The order of levels in a quadratic-plus-quartic potential in three dimensions

(a) A particle in three dimensions has H = −∇² + V with V = 2r⁴ − r²/2 (ħ²/2m = 1). Let E(n, ℓ) be the level with n radial nodes and angular momentum ℓ ≥ 0. Place E(1, 0) among the nodeless levels E(0, ℓ).
(b) As in (a), with V = 9r⁴ − r²/2.

Bounds are rounded outwards (lower ones down, upper ones up). Percentages come from the rounded numbers as printed.

(a) Sector ℓ = 0. Here ∇²ψ = ψ″ + 2ψ′/r, with weight r². Let ξ = P exp(−∫W dr) have one node. States that vanish at ξ's node form a subspace of codimension one, on which Barta's argument works on each side, so E(1, 0) ≥ inf U with U = Hξ/ξ = V + div W − W² + (2WP′ − ∇²P)/P and div W = W′ + 2W/r. W is chosen to cancel the pole, and primes mean d/dr. Take P = r² − 2/3 and W = 9r/4. Then
  2WP′ − ∇²P = 9r² − 6 = 9(r² − 2/3)
  V + div W − W² = 2r⁴ − 89r²/16 + 27/4
  U = 2r⁴ − 89r²/16 + 63/4
  U − 95/8 = 2r⁴ − 89r²/16 + 31/8 = 2(r² − 89/64)² + 15/2048 ≥ 0
so E(1, 0) ≥ 95/8 > 11.87.

Take φ = e^(−5r²/4) and the orthogonal χ = (r² − 3/5)φ. Matrix elements are taken as (g, Hh) = ∫(g′h′ + Vgh). Averaging over the normalized φ², ⟨rⁿ⁺²⟩/⟨rⁿ⟩ = (n + 3)/5, so ⟨r²⟩ = 3/5, ⟨r⁴⟩ = 3/5, ⟨r⁶⟩ = 21/25 and ⟨r⁸⟩ = 189/125. Then
  (φ, Hφ) = ⟨2r⁴ + 23r²/4⟩ = 6/5 + 69/20 = 93/20
  (φ, Hχ) = ⟨2r⁶ + 91r⁴/20 − 169r²/20⟩ = 42/25 + 273/100 − 507/100 = −33/50
  (χ, Hχ) = ⟨2r⁸ + 67r⁶/20 − 809r⁴/50 + 1207r²/100⟩ = 378/125 + 1407/500 − 2427/250 + 3621/500 = 843/250
  ‖χ‖² = ⟨r⁴ − 6r²/5 + 9/25⟩ = 3/5 − 18/25 + 9/25 = 6/25
The Ritz values solve (E − 93/20)(E − 281/20) = 363/200, so E(0, 0) ≤ 187/20 − √((47/10)² + 363/200) < 4.47 and E(1, 0) ≤ 187/20 + √((47/10)² + 363/200) < 14.24.

Sector ℓ = 1, where ψ = rf(r) times a harmonic and the weight is r⁴. The state f = e^(−ar²/2) has ⟨rⁿ⁺²⟩/⟨rⁿ⟩ = (n + 5)/(2a), and kinetic energy 5a/2. So ⟨H⟩ = 5a/2 + 35/(2a²) − 5/(4a), which has a minimum near a = 2.34, and a = 5/2 gives E(0, 1) ≤ 25/4 + 14/5 − 1/2 = 171/20 = 8.55.

Sector ℓ = 3, where ψ = r³f(r) times a harmonic and the weight is r⁸. Here H ≥ inf U with U = V + div W − W² and div W = W′ + 8W/r. For W = 5r/2,
  div W = 45/2 and W² = 25r²/4
  U = 2r⁴ − 27r²/4 + 45/2
  U − 84/5 = 2r⁴ − 27r²/4 + 57/10 = 2(r² − 27/16)² + 3/640 ≥ 0
so E(0, 3) ≥ 84/5 = 16.8.

So E(0, 1) < E(1, 0) < E(0, 3), with 11.87 ≤ E(1, 0) ≤ 14.24, a width of 25% of its numerical height above E(0, 0). These bounds don't place E(0, 2). Numerically (uncertified), E(1, 0) ≈ 14.047, E(0, 0) ≈ 4.422, E(0, 1) ≈ 8.418, E(0, 2) ≈ 12.973 and E(0, 3) ≈ 17.980.

(b) Sector ℓ = 0. Here ∇²ψ = ψ″ + 2ψ′/r, with weight r². The harmonic potential V₀ = 16r² has levels eₙ = 4(4n + 3). Since
  V − V₀ + 38/5 = 9r⁴ − 33r²/2 + 38/5 = 9(r² − 11/12)² + 3/80 ≥ 0
min–max gives E(1, 0) ≥ 28 − 38/5 = 102/5.

Take φ = e^(−2r²) and the orthogonal χ = (r² − 3/8)φ. Averaging over the normalized φ², ⟨rⁿ⁺²⟩/⟨rⁿ⟩ = (n + 3)/8, so ⟨r²⟩ = 3/8, ⟨r⁴⟩ = 15/64, ⟨r⁶⟩ = 105/512 and ⟨r⁸⟩ = 945/4096. Then
  (φ, Hφ) = ⟨9r⁴ + 31r²/2⟩ = 135/64 + 93/16 = 507/64
  (φ, Hχ) = ⟨9r⁶ + 97r⁴/8 − 221r²/16⟩ = 945/512 + 1455/512 − 663/128 = −63/128
  (χ, Hχ) = ⟨9r⁸ + 35r⁶/4 − 1687r⁴/64 + 1559r²/128⟩ = 8505/4096 + 3675/2048 − 25305/4096 + 4677/1024 = 4629/2048
  ‖χ‖² = ⟨r⁴ − 3r²/4 + 9/64⟩ = 15/64 − 9/32 + 9/64 = 3/32
The Ritz values solve (E − 507/64)(E − 1543/64) = 1323/512, so E(0, 0) ≤ 1025/64 − √((259/32)² + 1323/512) < 7.77 and E(1, 0) ≤ 1025/64 + √((259/32)² + 1323/512) < 24.27.

Sector ℓ = 1, where ψ = rf(r) times a harmonic and the weight is r⁴. The state f = e^(−ar²/2) has ⟨rⁿ⁺²⟩/⟨rⁿ⟩ = (n + 5)/(2a), and kinetic energy 5a/2. So ⟨H⟩ = 5a/2 + 315/(4a²) − 5/(4a), which has a minimum near a = 3.94, and a = 4 gives E(0, 1) ≤ 10 + 315/64 − 5/16 = 935/64 < 14.61.

Sector ℓ = 3, where ψ = r³f(r) times a harmonic and the weight is r⁸. Here H ≥ inf U with U = V + div W − W² and div W = W′ + 8W/r. For W = 4r,
  div W = 36 and W² = 16r²
  U = 9r⁴ − 33r²/2 + 36
  U − 142/5 = 9r⁴ − 33r²/2 + 38/5 = 9(r² − 11/12)² + 3/80 ≥ 0
so E(0, 3) ≥ 142/5 = 28.4.

So E(0, 1) < E(1, 0) < E(0, 3), with 20.40 ≤ E(1, 0) ≤ 24.27, a width of 24% of its numerical height above E(0, 0). These bounds don't place E(0, 2). Numerically (uncertified), E(1, 0) ≈ 23.846, E(0, 0) ≈ 7.685, E(0, 1) ≈ 14.464, E(0, 2) ≈ 22.140 and E(0, 3) ≈ 30.547.